Barta bounds for the 4fφ level of ON¹⁴⁺ at R = 1.5

An electron in ℝ³ has H = −½Δ − 8/r_A − 7/r_B in atomic units, with A and B fixed 1.5 apart. With ξ = (r_A+r_B)/1.5 and η = (r_B−r_A)/1.5, 4fφ is ρ³e^(3iφ)f(ξ)g(η), in cylindrical ρ and φ, where f has no node and g has no node. We enclose its energy E without any integral.

Bounds are rounded outwards (lower ones down, upper ones up). Gaps come from the printed bounds.

The atomic ψ = ρ³e^(3iφ)exp(−2r_A) has Hψ/ψ = −2 − 7/r_B, which has no floor. With both cusps, ρ³e^(3iφ)exp(−2r_A − (7/4)r_B) has Hψ/ψ = −113/32 − (7/2)cos θ, where AB subtends θ at the electron, so −225/32 ≤ E ≤ −1/32.

For E = −(8/9)p², 2r_Ar_B(H−E) acts on fg as the sum of
X = −(ξ²−1)∂² − 8ξ∂ + p²(ξ²−1) − 22.5ξ and Y = −(1−η²)∂² + 8η∂ + p²(1−η²) − 1.5η.
X's lowest eigenvalue α and Y's lowest β grow with p and cancel at 4fφ, so α + β ≥ 0 at some p proves E ≥ −(8/9)p². By Barta's inequality they lie within the ranges of Xf/f and Yg/g for positive trial functions.

From below, take p = 2.487, t = (ξ−1)/(ξ+1) in [0,1), and f = (ξ+1)^(0.53) e^(−2.487ξ)h(t). Then Xf/f has the term (4.974×4.53 − 22.5)ξ ≥ 0.03222, and the rest is −4.7562 − 1.8709t − [t(1−t)²h″ + (4 − 10.888t − 3.06t²)h′]/h. Put h = exp(∫v dt) with v = 0.14. That makes the rest
−5.3162 − 0.3662t + 0.4676t² − 0.0196t³,
whose turning and end values are −5.3162 at t = 0, −5.3891 at 0.40 and −5.2344 at 1. Adding the ξ term's 0.03222, α ≥ −5.357.
Put g = exp(∫v dη) with v = 0.22 + 0.73η. Then Yg/g = 6.1852 − 1.5η − 6.1852η² − (1−η²)(0.7784 + 0.3212η + 0.5329η²) + 8η(0.22 + 0.73η)
= 5.4068 − 0.0612η − 0.0997η² + 0.3212η³ + 0.5329η⁴,
whose turning and end values are 5.5800 at η = −1, 5.4054 at −0.53, 5.4133 at −0.20, 5.3921 at 0.27 and 6.1000 at 1. So β ≥ 5.392, α + β ≥ 0.035, and E ≥ −(8/9)(2.487)² ≥ −5.498. Here and below, coefficients are shown rounded, but each step and value uses the exact ones.

From above, take p = 2.47, and f = (ξ+1)^(0.55) e^(−2.47ξ)h(t). Then Xf/f has the term (4.94×4.55 − 22.5)ξ ≤ −0.023, and the rest is −4.917 − 1.9525t − [t(1−t)²h″ + (4 − 10.78t − 3.1t²)h′]/h. Put h = exp(∫v dt) with v = 0.14. That makes the rest
−5.477 − 0.4629t + 0.4732t² − 0.0196t³,
whose turning and end values are −5.4770 at t = 0, −5.5926 at 0.50 and −5.4863 at 1. Adding the ξ term's −0.023, α ≤ −5.500.
Put g = exp(∫v dη) with v = 0.21 + 0.65η. Then Yg/g = 6.1009 − 1.5η − 6.1009η² − (1−η²)(0.6941 + 0.273η + 0.4225η²) + 8η(0.21 + 0.65η)
= 5.4068 − 0.093η − 0.6293η² + 0.273η³ + 0.4225η⁴,
whose turning and end values are 5.0200 at η = −1, 5.4101 at −0.07, 5.2284 at 0.70 and 5.3800 at 1. So β ≤ 5.411, α + β ≤ −0.089, and E ≤ −(8/9)(2.47)² ≤ −5.423.

At p = 2.487, α's floor −5.357 becomes −6.60 without the coefficient 0.14. At p = 2.487, β's floor 5.392 becomes 4.33 without the coefficient 0.22 and −0.26 without the coefficient 0.73. Without (ξ+1)^(0.53), Xf/f would fall like −2.604ξ and give no bound.

Tuning p and the polynomials in the two exponents, of the listed degrees in t and η, gives these bounds on E. It starts from a fit to the finite-difference results below. The slack is how far the floors lie under α and β at the true p.
degrees | lower | upper | gap/(−E) | slack under α, β | time
0, 0 | −7.61 | −5.15 | 45% | 1, 7 | 4 ms
0, 1 | −7.04 | −5.19 | 34% | 1, 5 | 30 ms
1, 2 | −5.484 | −5.446 | 0.69% | 0.005, 0.02 | 60 ms
1, 3 | −5.482 | −5.452 | 0.55% | 0.005, 0.01 | 70 ms
2, 4 | −5.47849 | −5.47778 | 0.013% | 0.0006, 0.002 | 80 ms
3, 6 | −5.478023 | −5.477996 | 0.00049% | 4×10⁻⁶, 4×10⁻⁵ | 0.1 s
4, 8 | −5.47801549 | −5.47801467 | 1.5×10⁻⁵% | <10⁻⁶, 2×10⁻⁶ | 0.2 s

Finite differences, uncertified, give E ≈ −5.47802 and α = −β ≈ −5.397. At degree 2, the best Yg/g touches its floor at −0.58 (weight 0.23) and 0.26 (weight 0.77), the weights being the Lagrange multipliers of the search for the highest floor. As a distribution these have ⟨η⟩ = 0.07 and ⟨η²⟩ = 0.13, against the true 0.05 and 0.13.